Cutting planes from counting electrons and coupling spins: 6 electrons in 6 orbitals of TiCl(CO)₂⁻

TiCl(CO)₂⁻, trigonal planar at the metal. It lies in the yz plane. Bond lengths in Å: Ti–C3, Ti–C5 1.97; C3–O4, C5–O6 1.15. We keep 6 electrons in 6 localized ROHF/def2-SVP orbitals of the quintet, and freeze the other 62. Filled in the mean field: 1 = π(C5–O6). Half filled: 2 = d(Ti), 3 = d(Ti) + px(C3) − px(O4), 4 = d(Ti) − px(C5) + px(O6), 5 = d′(Ti). Empty: 6 = π*(C5–O6).

H = Σ h_pq E_pq + ½ Σ (pq|rs)(E_pq E_rs − δ_qr E_ps), where E_pq = a_p†a_q + b_p†b_q, and a and b annihilate up and down electrons. Our bounds are for this finite model, defined by these rounded integrals, with h_pq = h_qp, (pq|rs) = (qp|rs) = (rs|pq) and all others zero. Repulsion integrals under 2 were replaced by their mean field. All energies are in millihartree.
h11 = −1923, h22 = −1542, h33 = −1138, h44 = −1576, h55 = −1555, h66 = −1504, h12 = 4, h16 = 5, h25 = 10, h26 = 29, h34 = −47, h56 = −4
(11|11) = 627, (11|22) = 214, (11|33) = 136, (11|44) = 359, (11|55) = 181, (11|66) = 487, (22|22) = 433, (22|33) = 296, (22|44) = 296, (22|55) = 441, (22|66) = 290, (33|33) = 381, (33|44) = 194, (33|55) = 301, (33|66) = 179, (44|44) = 381, (44|55) = 301, (44|66) = 392, (55|55) = 571, (55|66) = 265, (66|66) = 519
(12|12) = 14, (14|14) = 8, (16|16) = 122, (23|23) = 8, (24|24) = 8, (25|25) = 16, (26|26) = 53, (34|34) = 4, (35|35) = 9, (45|45) = 9, (46|46) = 12, (56|56) = 4
(11|12) = 48, (11|15) = −5, (11|16) = −98, (11|25) = −2, (11|26) = −86, (11|56) = 8, (22|12) = −18, (22|15) = 2, (22|16) = 27, (22|25) = −9, (22|26) = 67, (22|34) = 16, (22|56) = −8, (33|12) = −11, (33|16) = 15, (33|26) = 45, (33|34) = 6, (33|56) = −4, (44|12) = −4, (44|16) = 22, (44|26) = −24, (44|34) = 6, (44|56) = 2, (55|12) = −19, (55|15) = 2, (55|16) = 26, (55|25) = −5, (55|26) = 88, (55|34) = 23, (55|56) = −12, (66|12) = 3, (66|16) = 27, (66|25) = −3, (66|26) = −61, (66|34) = 4, (66|56) = 5
(12|16) = −39, (12|26) = −7, (14|46) = 2, (15|16) = 4, (16|26) = 4, (23|36) = 2, (23|45) = −3, (24|35) = −3, (24|46) = −4, (25|26) = −3, (25|56) = 7, (26|34) = 7, (26|56) = −6

How far can a lower bound on the energy E of the lowest quintet be raised by linear inequalities that can be derived by hand, with no new matrix conditions? The variational 2-RDM (two-electron reduced density matrix) lower bound, or bootstrap, is a semidefinite program. Its unknowns are the one- and two-body moments (expectation values), and it minimizes ⟨H⟩ under conditions that the true state meets. The moments that it finds, the minimizer, need not be those of any state. They can be taken real, and averaged over spin rotations and the changes of orbitals' signs that leave H unchanged. For an open shell, averaging over rotations makes the program smaller but the bound weaker. We start with the sum rules ⟨N⟩ = 6, ⟨E_pq N⟩ = 6⟨E_pq⟩ and ⟨S²⟩ = 6, and with ⟨O†O⟩ ≥ 0 for every O that removes two electrons (the P condition), adds two (Q) or moves one (G). At each step we try several further conditions, and keep the cheapest that gains at least two thirds as much as the best.

For orbital 1, say, n1 = E11, m1 = 2 − n1, q1 = n1 − 1, S1 is its spin, and z1, s1 and d1 project on zero, single and double occupation. A configuration lists the number of electrons in each orbital. The upper bound comes from a truncated configuration-interaction (CI) trial state, here CI in the configurations 211110, 011112, 021111 and 111111, at −5512.909. Its main configurations, with their weights rounded down, are 211110 98.3%, 011112 1.3%, 021111 0.19%, 111111 0.13%. We build several such states with the help of full CI, which is affordable here, and pick one with a small error. Full CI also guides the search, by showing how much is left to gain. Numbers are computed in floating point unless they are called proved. Proved bounds are rounded outwards. Unproved energies and gains can be off by 1 in their last digit, as we round them so that they add up. Working uses the printed numbers, an expectation value given without working uses the unrounded moments, and a 0 may be a small number rounded.

Step 1. P, Q and G give −5515.201, which leaves a gap of 2.292. We show a few of the moments, rounded, in units of 10⁻⁴. We mostly pick ones that differ a lot from the trial state's, or that a test below depends on.
moment | meaning | trial state | minimizer
d6 | π*(C5–O6) doubly occupied | 130 | 178
z1 | π(C5–O6) empty | 150 | 185
S1·S4 | spin correlation of π(C5–O6) and orbital 4 | −1 | 78
S1·S5 | spin correlation of π(C5–O6) and d′(Ti) | 1 | 86
S2·S6 | spin correlation of d(Ti) and π*(C5–O6) | −3 | −142
E62 | an electron from d(Ti) to π*(C5–O6) | −51 | −75
E61² | a pair from π(C5–O6) to π*(C5–O6) | −2263 | −2479
Against the trial state, the minimizer changes the terms of H that move no electrons by +8.88. Among the others, it saves most on moving an electron from d(Ti) to π*(C5–O6) (−6.05), then a pair from π(C5–O6) to π*(C5–O6) (−2.64).

To find the numbered tests, we scan thousands of simple inequalities at the minimizer, and pick a few that it breaks, favouring short ones with a large estimated gain.

(1) An odd number of electrons in orbital 4 leaves a net spin. With Y = q4 and T = 2 S1 − S4, Y + 2Tz is odd, so its square is at least 1, and averaging over rotations gives 3Y² + 4T² ≥ 3.
⟨Y²⟩ = ⟨1 − s4⟩ = 10000 − 9937 = 63
⟨T²⟩ = ⟨3 s1 + ¾ s4 − 4 S1·S4⟩ = 3(26) + ¾(9937) − 4(78) ≈ 7219
⟨3Y² + 4T² − 3⟩ = 3(63) + 4(7219) − 30000 = −935, which is impossible. The trial state gives 171. Mixing in 935/1106 ≈ 85% of the trial state would repair it, so alone it can close at most that much of the gap.

(2) While π(C5–O6) holds one electron, the other orbitals have spin 3/2 or 5/2, to make 2 in all. Then S1·S = ½(S² + S1² − (S − S1)²) is 3/2 or −1. So S1·S ≤ (3/2) s1.
⟨S1·S⟩ = ⟨¾ s1 + S1·S2 + S1·S3 + S1·S4 + S1·S5 + S1·S6⟩ = ¾(26) + 27 + 74 + 78 + 86 + (−11) = 273.5
⟨(3/2) s1 − S1·S⟩ = (3/2)(26) − 273.5 = −234.5, which is impossible. The trial state gives 14.9.

(3) The spin of π*(C5–O6) can't pair fully with π(C5–O6) and d(Ti) at once. They have spin j ≤ 1, and its product with a spin ½ is at least −(j + 1)/2. So S6·(S1 + S2) ≥ −s6.
⟨s6 + S1·S6 + S2·S6⟩ = 24 + (−11) + (−142) = −129, which is impossible. The trial state gives 21.4.

A triangle inequality says that the probabilities of an occupation pattern on three spin orbitals and of its opposite have a nonnegative sum.
A condition's cost is its number of Lagrange multipliers: one for an equation or inequality, and r(r + 1)/2 for each spin block with r rows, which makes 2034 for P, Q and G. Its gain is the rise in the bound when we add it and solve again.
condition | cost | gain
(1) alone | 1 | 0.134
(2) alone | 1 | 0.264
(3) alone | 1 | 0.450
(1), (2) and (3) | 3 | 0.589
(2) for every choice of orbitals | 6 | 0.913
(1) for every choice of orbitals | 30 | 0.496
(3) for every choice of orbitals | 60 | 0.450
all triangle inequalities | 440 | 1.184
We keep (2) for every choice of orbitals, and the gap falls to 1.379.

Step 2.
moment | meaning | trial state | minimizer
q2n6 | excess electrons in d(Ti) times electrons in π*(C5–O6) | 20 | −116
S1·S2 | spin correlation of π(C5–O6) and d(Ti) | 3 | 47
S2·S6 | spin correlation of d(Ti) and π*(C5–O6) | −3 | −46
E62 | an electron from d(Ti) to π*(C5–O6) | −51 | −1
E62² | a pair from d(Ti) to π*(C5–O6) | 0 | −40

(4) An orbital that is empty or doubly occupied acts as a spin ½ (Anderson's pseudospin), which adding a pair flips. W = ¼[(n2 − 1)(n6 − 1) + (E26² + E62²)] is a product of the pseudospins of d(Ti) and π*(C5–O6). It is ¼ or −¾ if neither is singly occupied, and otherwise 0. So W ≥ −¾(1 − s2).
⟨¾(1 − s2) + W⟩ = ⟨¾ − ¼ q2 − ¾ s2 + ¼ q2n6 + ½ E62²⟩ = 7500 − ¼(27) − ¾(9955) + ¼(−116) + ½(−40) = −22, which is impossible. The trial state gives 14.9. So alone it can close at most 22/36.9 ≈ 60% of the gap.

(5) The spin of d(Ti) can couple to π(C5–O6) only while that holds one electron, and S1·S2 is −¾ in a singlet and ¼ in a triplet. So S1·S2 ≤ ¼ s1.
⟨¼ s1 − S1·S2⟩ = ¼(33) − 47 ≈ −39, which is impossible. The trial state gives 0.8.

(6) An odd number of electrons in π*(C5–O6) leaves a net spin. With Y = 2 q2 + n6 − 1 and T = 2 S1 + S6, Y + 2Tz is odd, so 3Y² + 4T² ≥ 3.
⟨Y²⟩ = ⟨5 − 4 q2 − n6 − 4 s2 + 2 d6 + 4 q2n6⟩ = 50000 − 4(27) − 355 − 4(9955) + 2(158) + 4(−116) = 9569
⟨T²⟩ = ⟨3 s1 + ¾ s6 + 4 S1·S6⟩ = 3(33) + ¾(38) + 4(−16) = 63.5
⟨3Y² + 4T² − 3⟩ = 3(9569) + 4(63.5) − 30000 = −1039, which is impossible. The trial state gives 262. So alone it can close at most 1039/1301 ≈ 80% of the gap.

condition | cost | gain
(4) alone | 1 | 0.080
(5) alone | 1 | 0.058
(6) alone | 1 | 0.137
(4) for every choice of orbitals | 30 | 0.127
(5) for every choice of orbitals | 30 | 0.173
(1) for every choice of orbitals | 30 | 0.023
(6) for every choice of orbitals | 120 | 0.180
all triangle inequalities | 440 | 0.371
The last addition has cut the gain of (1) for every choice of orbitals from 0.496 to 0.023. We keep all triangle inequalities, and the gap falls to 1.008.

Step 3.
moment | meaning | trial state | minimizer
d6 | π*(C5–O6) doubly occupied | 130 | 154
m1n6 | holes in π(C5–O6) times electrons in π*(C5–O6) | 574 | 646
S1·S3 | spin correlation of π(C5–O6) and orbital 3 | 1 | 17
S4·S6 | spin correlation of orbital 4 and π*(C5–O6) | 6 | 24
E62 | an electron from d(Ti) to π*(C5–O6) | −51 | 42

(7) An odd number of electrons in π(C5–O6), orbital 4 and π*(C5–O6) leaves a net spin. With Y = m1 − q4 − 2 q5 − n6 and T = S1 − S4 + S6, Y + 2Tz is odd, so 3Y² + 4T² ≥ 3.
⟨Y²⟩ = ⟨5 + m1 + n6 + 2 z1 − s4 − 4 s5 + 2 d6 − 2 m1q4 − 4 m1q5 − 2 m1n6 + 4 q4q5 + 2 q4n6 + 4 q5n6⟩ = 50000 + 359 + 340 + 2(166) − 9988 − 4(9988) + 2(154) − 2(20) − 4(5) − 2(646) + 4(−4) + 2(20) + 4(−14) = 15
⟨T²⟩ = ⟨¾ s1 + ¾ s4 + ¾ s6 − 2 S1·S4 + 2 S1·S6 − 2 S4·S6⟩ = ¾(27) + ¾(9988) + ¾(32) − 2(5) + 2(−11) − 2(24) ≈ 7455
⟨3Y² + 4T² − 3⟩ = 3(15) + 4(7455) − 30000 = −135, which is impossible. The trial state gives 87. So alone it can close at most 135/222 ≈ 61% of the gap.

(8) W = S2·S6 − 3 S4·S6 vanishes unless π*(C5–O6) has an unpaired electron. If only orbital 2 has one too, W ≥ −¾, and if only 4 has, W ≥ −¾. If both have, W is −½ in the quartet and ½ ± ½√13 in the doublets. So, rounding down, W ≥ −(11/8) s6.
⟨(11/8) s6 + S2·S6 − 3 S4·S6⟩ = (11/8)(32) + (−17) − 3(24) = −45, which is impossible. The trial state gives 23.8. So alone it can close at most 45/68.8 ≈ 65% of the gap.

(9) Let T = S1 + S6, the spin of π(C5–O6) and π*(C5–O6), and R = S − T. They must couple to spin 2, so T·S = ½(S² + T² − R²) is 0 if T² = 0, and otherwise has these ranges: T² = ¾, −1 to 3/2; T² = 2, −2 to 3. So 2 T² − T·S ≥ 0.
⟨T²⟩ = ⟨¾ s1 + ¾ s6 + 2 S1·S6⟩ = ¾(27) + ¾(32) + 2(−11) = 22.25
⟨T·R⟩ = ⟨S1·S2 + S1·S3 + S1·S4 + S1·S5 + S2·S6 + S3·S6 + S4·S6 + S5·S6⟩ = 13 + 17 + 5 + (−4) + (−17) + 11 + 24 + 18 = 67
With T·S = T² + T·R, ⟨2 T² − T·S⟩ = ⟨T² − T·R⟩ = 22.25 − 67 ≈ −45, which is impossible. The trial state gives 1.7.

condition | cost | gain
(7) alone | 1 | 0.026
(8) alone | 1 | 0.004
(9) alone | 1 | 0.140
(7), (8) and (9) | 3 | 0.140
(9) for every choice of orbitals | 15 | 0.162
(5) for every choice of orbitals | 30 | 0.115
(8) for every choice of orbitals | 120 | 0.057
(6) for every choice of orbitals | 120 | 0.000
We keep (9) alone, and the gap falls to 0.868.

Step 4. The unit is now 10⁻⁵.
moment | meaning | trial state | minimizer
S1·S3 | spin correlation of π(C5–O6) and orbital 3 | 9 | 181
S2·S3 | spin correlation of d(Ti) and orbital 3 | 24945 | 24955
S2·S6 | spin correlation of d(Ti) and π*(C5–O6) | −34 | −212
E62 | an electron from d(Ti) to π*(C5–O6) | −509 | 384
E62² | a pair from d(Ti) to π*(C5–O6) | 0 | −237
Against the trial state, the minimizer changes the terms of H that move no electrons by +2.74. Among the others, it saves most on moving an electron from d(Ti) to π*(C5–O6) (−1.20), then an electron from π(C5–O6) to π*(C5–O6) (−0.96), then a pair from π(C5–O6) to π*(C5–O6) (−0.68).

(10) W = ¼[(n2 − 1)(n6 − 1) − (E26² + E62²)] is a product of the pseudospins of d(Ti) and π*(C5–O6). It is ¼ or −¾ if neither is singly occupied, and otherwise 0. So W ≤ ¼(1 − s2).
⟨¼(1 − s2) − W⟩ = ⟨¼ + ¼ q2 − ¼ s2 − ¼ q2n6 + ½ E62²⟩ = 25000 + ¼(149) − ¼(99764) − ¼(52) + ½(−237) ≈ −35, which is impossible. The trial state gives 50. So alone it can close at most 35/85 ≈ 41% of the gap.

(11) The spin of orbital 3 can couple to d(Ti) only while that holds one electron. So S2·S3 ≤ ¼ s2.
⟨¼ s2 − S2·S3⟩ = ¼(99764) − 24955 = −14, which is impossible. The trial state gives 4.9. So alone it can close at most 14/18.9 ≈ 74% of the gap.

(12) Let T = S3 + S4, the spin of orbitals 3 and 4, and R = S − T. They must couple to spin 2, so T·S = ½(S² + T² − R²) is 0 if T² = 0, and otherwise has these ranges: T² = ¾, −1 to 3/2; T² = 2, −2 to 3. So 3 + 6 T² − 5 T·S ≥ 0.
⟨T²⟩ = ⟨¾ s3 + ¾ s4 + 2 S3·S4⟩ = ¾(99992) + ¾(99949) + 2(24811) ≈ 199578
⟨T·R⟩ = ⟨S1·S3 + S2·S3 + S3·S5 + S3·S6 + S1·S4 + S2·S4 + S4·S5 + S4·S6⟩ = 181 + 24955 + 24981 + 66 + 17 + 24932 + 24976 + 226 = 100334
With T·S = T² + T·R, ⟨3 + 6 T² − 5 T·S⟩ = ⟨3 + T² − 5 T·R⟩ = 300000 + 199578 − 5(100334) = −2092, which is impossible. The trial state gives 31.

condition | cost | gain
(10) alone | 1 | 0.006
(11) alone | 1 | 0.002
(12) alone | 1 | 0.027
(12) for every choice of orbitals | 15 | 0.040
(10) for every choice of orbitals | 30 | 0.007
(11) for every choice of orbitals | 30 | 0.021
(5) for every choice of orbitals | 30 | 0.021
(8) for every choice of orbitals | 120 | 0.002
We keep (12) alone, and the gap falls to 0.841.

Step 5. The unit is now 10⁻⁴.
moment | meaning | trial state | minimizer
z1 | π(C5–O6) empty | 150 | 163
q2q5 | excess electrons in d(Ti) times excess electrons in d′(Ti) | 0 | 9
S1·S3 | spin correlation of π(C5–O6) and orbital 3 | 1 | 18
E62 | an electron from d(Ti) to π*(C5–O6) | −51 | 42
E62m2 | an electron from d(Ti) to π*(C5–O6), times holes in d(Ti) | 0 | 95

(13) X = q2 − q5 takes integer values, so X² ≥ X.
⟨X⟩ = ⟨q2 − q5⟩ = 17 − (−7) = 24
⟨X²⟩ = ⟨2 − s2 − s5 − 2 q2q5⟩ = 20000 − 9979 − 9989 − 2(9) = 14
⟨½X(X − 1)⟩ = ½(14) − ½(24) = −5, which is impossible. The trial state gives 0.

(14) Let F be the part of H on π(C5–O6), d(Ti) and π*(C5–O6), with the mean field of electrons outside (1 in orbital 3, 1 in orbital 4, 1 in orbital 5), which makes h11 = −1251, h22 = −525, h66 = −676, h12 = −30, h16 = 67 and h26 = 135.5.
Diagonalizing it for each number of electrons and spin that can occur there, and rounding down to eighths, shows that F is at least: (0, 0) 0, (1, ½) −1261.625, (2, 0) −1903.75, (2, 1) −1662.125, (3, ½) −2002.125, (3, 3/2) −1650, (4, 0) −1720.875, (4, 1) −1574, (5, ½) −966.75, (6, 0) 261.
With X = n1 + n2 + n6 − 3 and T = S1 + S2 + S6, it follows that F ≥ L = −2089.875 + 64 X + 217 X² + 117 T². This is a subsystem constraint.
As plain numbers, the minimizer has ⟨F⟩ = −2001.98, ⟨X⟩ = 0.0002, ⟨X²⟩ = 0.0014 and ⟨T²⟩ = 0.7531, so ⟨F − L⟩ = −2001.98 + 2089.875 − 64(0.0002) − 217(0.0014) − 117(0.7531) ≈ −0.53, which is impossible. The trial state gives 0.22. So alone it can close at most 0.53/0.75 ≈ 71% of the gap.

(15) W = 3 S1·S6 − 5 S1·S2 vanishes unless π(C5–O6) has an unpaired electron. If only orbital 6 has one too, W ≥ −9/4, and if only 2 has, W ≥ −5/4. If both have, W is −½ in the quartet and −3 or 4 in the doublets. So W ≥ −3 s1.
⟨3 s1 + 3 S1·S6 − 5 S1·S2⟩ = 3(23) + 3(−7) − 5(17) = −37, which is impossible. The trial state gives 1.4.

condition | cost | gain
(13) alone | 1 | 0.005
(14) alone | 1 | 0.026
(15) alone | 1 | 0.010
(13) for every choice of orbitals | 30 | 0.005
(11) for every choice of orbitals | 30 | 0.026
(5) for every choice of orbitals | 30 | 0.026
(15) for every choice of orbitals | 120 | 0.011
We keep (14) alone, and the gap falls to 0.815.

Erdahl's T1 condition is ⟨O†O + OO†⟩ ≥ 0 for any sum O of products of three annihilators. The three-body terms cancel. T2 is like T1, but for products of a creator followed by two annihilators. T2′ extends T2 by letting each of its two squares add its own single annihilators, on any of the same orbitals, to O.
These five additions cost 449, and close 64% of the gap. Leaving out each addition in turn would lose 0.109, 0.206, 0.096, 0.053 and 0.026. For comparison, P, Q and G would leave 0.344 with all of T1 at a cost of 2695, or 0.294 with all of T2′ at a cost of 30201. On top of all of T2′, our inequalities would add next to nothing.

For the member of the multiplet with Sz = S, which S₊ annihilates, instead of the average over rotations, P, Q and G alone would cost 5772 and leave an energy gap of 0.294.

For the conditions that we kept, the Lagrange multipliers write H as a constant plus terms with nonnegative expectation values (a sum-of-squares certificate, too long to print). Rounding them and the trial state, checking in exact arithmetic and rounding the result outwards proves −5513.725 ≤ E ≤ −5512.909.
Evaluating the certificate in the trial state shows where the remaining gap is, rounded so as to add up: 0.227 in P, 0.068 in Q, 0.478 in G, 0.002 in (2) for every choice of orbitals, 0.015 in all triangle inequalities, 0.006 in (9), 0.002 in (12) and 0.017 in (14). Full CI gives −5513.203, so 0.294 of the gap is the trial state's own error.